The saturation field of the spin-½ Heisenberg three-leg triangular strip

Each cell n ∈ ℤ has spins aₙ, bₙ and cₙ of length ½ (ħ = 1), and

H = H₀ − h Sᶻ_total, with H₀ = Σₙ [aₙ·aₙ₊₁ + bₙ·bₙ₊₁ + cₙ·cₙ₊₁ − 1.5 (aₙ·bₙ + bₙ·cₙ + bₙ·aₙ₊₁ + cₙ·bₙ₊₁)].

Bracket h_sat, the least h at which the polarized state is a ground state.

Bounds and percentage ranges are rounded outwards (lower ends down, upper ends up), sometimes with a tiny safety margin. Excesses come from the printed numbers.

The polarized state has ⟨H₀⟩ = 3 × 1/4 − 4 × 1.5 × 1/4 = −0.75 per cell. A magnon (one spin lowered by a step) of momentum k costs an eigenvalue of h + T, where the Hermitian matrix T has

T_aa = 0.5 + cos k, T_bb = 2 + cos k, T_cc = 0.5 + cos k, T_ab = −0.75 (1 + e^(−ik)), T_ac = 0, T_bc = −0.75 (1 + e^(−ik)).

With u = cos k, det(h + T) = (h + u + 0.5)(h² + 2uh + 2.5h + u² + 0.25u − 1.25). This is h(h + 4.5)(h + 1.5) at k = 0 and (h + 1)(h − 0.5)² at k = π. Over all k, the largest root in h occurs at cos k = −11/16. Below it a magnon lowers the energy, so h_sat ≥ h₁ = 0.5625, where det(h + T) = (u + 1.0625)(u + 0.6875)².

For each spin let ν = ½ − Sᶻ and β = S⁺. Then, summing the quadratic form over sites, H = const + β†(h + T)β + V, with

V = Σₙ [ν(aₙ)ν(aₙ₊₁) + ν(bₙ)ν(bₙ₊₁) + ν(cₙ)ν(cₙ₊₁) − 1.5 [ν(aₙ)ν(bₙ) + ν(bₙ)ν(cₙ) + ν(bₙ)ν(aₙ₊₁) + ν(cₙ)ν(bₙ₊₁)]].

Magnons attract through ν(aₙ)ν(bₙ), ν(bₙ)ν(cₙ), ν(bₙ)ν(aₙ₊₁) and ν(cₙ)ν(bₙ₊₁), so h₁ might not suffice.

N magnons that change H₀ by E prove h_sat ≥ −E/N. Each row below limits the span from the first magnon to the last, in sites ordered a₁, b₁, c₁, a₂, …, which cramps the larger N.

N | greatest span | states | momentum | mean span | h_sat ≥ | above h₁?
2 | 48 | 144 | 0.5π | 10.4 | 0.5645 | yes
3 | 24 | 828 | π | 3.2 | 0.6442 | yes
4 | 16 | 1680 | 0.26π | 9.4 | 0.5962 | yes
5 | 12 | 1485 | 0.34π | 8.7 | 0.5200 | no
6 | 12 | 2376 | 0 | 9.5 | 0.5355 | no

The three magnons favour b₁c₁a₂ (22%), c₁a₂b₂ (22%) and c₁b₂a₃ (15%), with the rest spread over other configurations.

From above, H is the sum of the translates of

K = a₁·a₂ + b₁·b₂ + c₁·c₂ − (3/4) (a₁·b₁ + a₂·b₂ + b₁·c₁ + b₂·c₂) − (3/2) (b₁·a₂ + c₁·b₂) − h[(1/2) (aᶻ₁ + aᶻ₂ + bᶻ₁ + bᶻ₂ + cᶻ₁ + cᶻ₂)],

whose polarized state lies below all its states with 1, 2, 3 and 4 magnons beyond h ≈ 0.828, 0.919, 1.00000 and 0.460 respectively (no larger number needs more than the highest of these), so h_sat ≤ 1.00001. Longer runs of sites, and added terms that cancel between translates, give these upper bounds:

best cluster tried of each length | equal shares | best terms added | excess over 0.6442 | time
a₁…c₂ | 1.00001 | 1.00001 | 55% | 0.09 s
b₁…b₃ | 1.140 | 0.880 | 37% | 0.1 s
c₁…a₄ | 0.971 | 0.770 | 20% | 0.2 s
a₁…c₃ | 0.951 | 0.762 | 18% | 1 s
a₁…a₄ | 0.961 | 0.712 | 11% | 7 s

So 0.6442 ≤ h_sat ≤ 0.712, which exceeds h₁ by 14.5 to 26.6%. The lower bound comes from the row with N = 3 and greatest span 24, and the upper from the row a₁…a₄, by separate certificates that are not printed.

With coupling g on aₙ·bₙ + bₙ·cₙ + bₙ·aₙ₊₁ + cₙ·bₙ₊₁, and 2, 3 and 4 magnons kept within spans of only 32, 16 and 10 sites, which can understate or hide their binding:

g | h₁ | reached at | from 2 to 4 magnons | best upper bound on a₁…c₃
−0.375 | 1.625 | k = π | no clear gain | 1.6734
−0.75 | 1.25 | k = π | no clear gain | 1.3591
−2.25 | 9/64 ≈ 0.1406 | cos k = 1/64 | 0.1538 (N = 4) | 0.2183